Two bosons and an impurity in a one-dimensional trap

Two identical bosons A of mass 4 and an atom B of mass 1 move on a continuous line, each in a harmonic trap with ħ = ω = 1. Pairs repel by gδ(x − x′), with g(AA) = 10 and g(AB) = 2. E is the second level of odd parity of the internal motion, without the centre of mass's ½.

Bounds are rounded outwards (lower ones down, upper ones up). Gaps come from the printed numbers.

In mass-scaled coordinates this is a plane oscillator, where a pair of reduced mass μ makes a δ line of strength γ = g√μ: 10√2 = 14.142 for AA and 2√(4/5) = 1.7889 for AB. Each ordering fills a wedge of angle φ, with cos²φ = 2 × (4/5)/4² = 1/10 (71.565°) for AAB and cos²φ = (4/5) × (4/5)/1² = 16/25 (36.870°) for ABA. Free levels are 2, 4, 4, 6, 6, 6, 8, 8, …, and hard cores on all three pairs give 3 + 180°/71.565° in AAB, so 4 ≤ E ≤ 5.516.

In the free states with (3, 0) and (1, 2) quanta along and across AA, √π V = 14.142 × [[1, 0], [0, 1/2]] + 2 × 1.7889 × [[49/400, −0.1169], [−0.1169, 31/80]] ≈ [[14.580, −0.418], [−0.418, 8.457]], with eigenvalues 8.429 and 14.608, so first order estimates 4 + 8.429/√π = 8.756, beyond even the hard-core value.

Weinstein weakens each line by letting it act on only n Hermite modes. With G their free resolvent, each negative eigenvalue of 1/γ + G(ε) is a level lifted above ε. Take ε = 4.16 and the mode x exp(−x²/2), which leaves 2.66 for the motion across. On one line G = Γ(−1.08)/2Γ(−0.58) = −1.6748. Between lines whose directions differ by θ, √π G = Σⱼ C(2j, j) 4⁻ʲ cos²ʲ⁻¹θ (cos²θ − 2j sin²θ)/(2j + 2 − ε):
AA and AB, θ = 71.565°: √(1/10) × [−1/2.16 + (17/20)/0.16 − (21/160)/1.84 − (53/3200)/3.84 − 0.00194/5.84 + …], so the whole series gives G = 0.8517
AB and the other AB, θ = 180° − 36.870°: −√(16/25) × [−1/2.16 + (1/25)/0.16 − (24/125)/1.84 − (608/3125)/3.84 − 0.161/5.84 + …], so G = 0.1957.
On AA and the normalized sum of the AB modes (whose coupling to AA gains √2), 1/γ + G = [[0.0707 − 1.6748, 1.2045], [1.2045, 0.5590 − 1.6748 + 0.1957]], with eigenvalues −2.51 and −0.010. Of three free levels under 4.16, one can stay, so E ≥ 4.16. At 4.21, [[−1.174, 0.887], [0.887, −0.466]] lifts one of three, too few.

Rayleigh–Ritz with polynomials in each wedge's polar coordinates gives upper bounds. Gaps are relative to the shift from 4, about 1.14.
n | trial functions | lower | upper | gap | time
1 | hard cores | 4.16 | 5.52 | 119% | 80 ms
2 | hard cores | 5.10 | 5.52 | 37% | 90 ms
4 | 40 | 5.1356 | 5.1374 | 0.16% | 0.11 s
8 | 84 | 5.13707 | 5.13727 | 0.018% | 0.15 s
16 | 180 | 5.137237 | 5.137266 | 0.0025% | 0.30 s
32 | 288 | 5.1372611 | 5.1372656 | 0.00039% | 0.79 s
So 5.1372611 ≤ E ≤ 5.1372656. Eight modes give 4.095 without AA (whose trial ⟨V⟩ is 0.107) and 4.883 without AB (whose trial ⟨V⟩ is 0.123).

The same methods enclose the other low levels of this symmetry.
level | free | bounds (lower at n = 8) | all cores hard
lowest | 2 | [3.179486, 3.179537] | 1 + 180°/71.565° ≈ 3.515 in AAB
third | 4 | [5.478020, 5.478024] | 1 + 360°/71.565° ≈ 6.030 in AAB
fourth | 6 | [7.10394, 7.10443] | 5 + 180°/71.565° ≈ 7.515 in AAB
fifth | 6 | [7.421325, 7.421340] | 3 + 360°/71.565° ≈ 8.030 in AAB
sixth | 6 | [7.638219, 7.638232] | 1 + 540°/71.565° ≈ 8.546 in AAB

Scaling all couplings:
g(AA), g(AB) | lower at n = 16 | upper
1, 0.2 | 4.4074588 | 4.4074596
5, 1 | 4.960464 | 4.960480
20, 4 | 5.278333 | 5.278376
100, 20 | 5.455230 | 5.455292